A ground-state bootstrap for a spin-½ chain with XXZ and XX terms

Each site n ∈ ℤ has a spin ½, with Pauli matrices Xₙ, Yₙ, Zₙ, and

H = Σₙ [−XₙXₙ₊₁Zₙ₊₂ − 1.5 XₙXₙ₊₁].

Without a trial state, bound ⟨Zₙ⟩ and the energy per site, e, in every translation-invariant ground state.

Bounds are rounded outwards (lower ones down, upper ones up). Widths and percentages come from the printed bounds.

A ground state is stationary and no local operator A can lower its energy, so ⟨[H, A]⟩ = 0 and ⟨A†[H, A]⟩ ≥ 0. Here

[H, Xₙ] = 2i(−Xₙ₋₂Xₙ₋₁Yₙ),
[H, Yₙ] = 2i(−1.5Xₙ₋₁Zₙ − 1.5ZₙXₙ₊₁ + Xₙ₋₂Xₙ₋₁Xₙ − Xₙ₋₁ZₙZₙ₊₁ − ZₙXₙ₊₁Zₙ₊₂),
[H, Zₙ] = 2i(1.5Xₙ₋₁Yₙ + 1.5YₙXₙ₊₁ + Xₙ₋₁YₙZₙ₊₁ + YₙXₙ₊₁Zₙ₊₂).

A semidefinite program over locally translation-invariant density matrices on four spins gives only ⟨Zₙ⟩ ≥ −1. Each line adds one equation, or the real part of one inequality, rescaled and with its strings translated to the origin. It was picked for its gain and brevity, from up to 12 violated ones tried at that step. Its value at the previous optimum and the program's new bound follow.
- A = 2Z₁ − 2iY₁X₂ − Z₁Z₂: ⟨5Z₁ − 23X₁X₂ − 2Z₁Z₂ + 10X₁X₃ − 12X₁X₂Z₃ + 3X₁Z₂X₃ − 2X₁X₂Y₃Y₄ + 2X₁Z₂X₃Z₄⟩ ≤ −12 (was −7.00), and now ⟨Zₙ⟩ ≥ −0.637.
- A = 2X₂ − iY₁Z₂ − iZ₁Y₂: ⟨3X₁X₂ + 3X₁X₃ + 4X₁X₂Z₃ − 2X₁Z₂X₃ + X₁X₃Z₄⟩ ≥ 0 (was −1.56), and now ⟨Zₙ⟩ ≥ −0.602.
- A = X₂ + 2iY₂ − 2X₁Z₂: ⟨5Z₁ − 20X₁X₂ − 2Z₁Z₂ + 10X₁X₃ − 25X₁X₂Z₃ − 3X₁Z₂X₃ + 8X₁X₃Z₄ − 2X₁X₂Y₃Y₄ − 2X₁Z₂X₃Z₄⟩ ≤ −12 (was −9.01), and now ⟨Zₙ⟩ ≥ −0.552.
- A = Y₁Z₂ − 2iZ₁X₂ + 2Z₁Y₂: ⟨3Z₁ + 27X₁X₂ + 2Z₁Z₂ + 14X₁X₃ − X₁X₂Z₃ − 3X₁Z₂X₃ + 4X₁X₃Z₄ − 2X₁X₂Y₃Y₄ − 2X₁Z₂X₃Z₄⟩ ≥ 0 (was −4.18), and now ⟨Zₙ⟩ ≥ −0.506.

Starting afresh from ⟨Zₙ⟩ ≤ 1:
- A = Y₁X₂: ⟨3Z₁ + 2Z₁Z₃ + 3X₁Z₂X₃ − 2X₁X₂X₃X₄⟩ = 0 (was 5.00), and now ⟨Zₙ⟩ ≤ 0.571.
- A = X₁Y₂: ⟨3Z₁ + 2Z₁Z₂ − 2X₁X₃ + 3X₁Z₂X₃ + 2X₁X₂Y₃Y₄ + 2X₁Z₂X₃Z₄⟩ = 0 (was 0.75), and now ⟨Zₙ⟩ ≤ 0.556.
- A = 2Y₁ + Y₂ + 2iZ₁X₂: ⟨8Z₁ − 27X₁X₂ + 6Y₁Y₂ + 6Z₁Z₂ + 12X₁X₃ − 19X₁X₂Z₃ − 4X₁Z₂X₃ + 4Y₁Y₂Z₃ + 4Z₁Z₂Z₃⟩ ≤ −12 (was 8.07), and now ⟨Zₙ⟩ ≤ 0.544.
- A = Z₁Y₂X₃: ⟨3Z₁Z₂ + 2Y₁Z₂Y₃ + 2Z₁Z₂Z₄ − 3X₁Y₂Y₃X₄⟩ = 0 (was 0.36), and now ⟨Zₙ⟩ ≤ 0.541.

Starting afresh from e ≤ 1.659:
- A = Z₁ − iY₁X₂: ⟨2Z₁ − 6X₁X₂ + 3X₁X₃ − 4X₁X₂Z₃⟩ ≤ −3 (was 9.91), and now e ≤ 0.113.
- A = X₂ − iY₁Z₂ − iZ₁Y₂: ⟨6X₁X₂ + 6X₁X₃ + 5X₁X₂Z₃ − 2X₁Z₂X₃ + 2X₁X₃Z₄⟩ ≥ 0 (was −5.77), and now e ≤ −0.192.
- A = Z₁ − iY₁X₂ − Z₁Z₂: ⟨Z₁ − 14X₁X₂ − 2Z₁Z₂ + 4X₁X₃ − 6X₁X₂Z₃ + 3X₁Z₂X₃ − 2X₁X₂Y₃Y₄ + 2X₁Z₂X₃Z₄⟩ ≤ −6 (was −4.44), and now e ≤ −0.269.

The state may be averaged over complex conjugation and over the Pauli strings that commute with H, which settles many equations. With the remaining ones that fit the window (for single strings A within it), and the inequalities of all A on k adjacent spins, the bounds are as follows. Widths are those of e, relative to the estimate |e| ≈ 1.6486 from the trial state below.

spins | k | equations | ⟨Zₙ⟩ | e | width / |e| | time
3 | 1 | 0 | −1 to 1 | −1.716 to 0.001 | 104% | 0.06 s
4 | 2 | 3 | −0.349 to 0.529 | −1.659 to −0.541 | 68% | 0.1 s
5 | 3 | 14 | 0.252 to 0.441 | −1.649 to −1.088 | 34% | 0.6 s
6 | 3 | 61 | 0.258 to 0.427 | −1.649 to −1.133 | 31% | 6 s

A matrix-product state of bond dimension 16 has ⟨Zₙ⟩ = 0.2682 and proves e ≤ −1.6486. On six spins:

conditions | ⟨Zₙ⟩
equations only | −0.925 to 0.456
equations, k = 1 | −0.925 to 0.456
equations, k = 2 | −0.122 to 0.448
equations, k = 3 | 0.258 to 0.427
e ≤ −1.6486 only | 0.262 to 0.275
equations, k = 3, e ≤ −1.6486 | 0.26803 to 0.26831

The interval from commutators, of width 0.169, is 13 times wider than the one from the trial energy, of width 0.013. Without a trial state, the best bounds are 0.258 ≤ ⟨Zₙ⟩ ≤ 0.427 and −1.649 ≤ e ≤ −1.133. They come from the first table's row for six spins. The programs' certificates are not printed.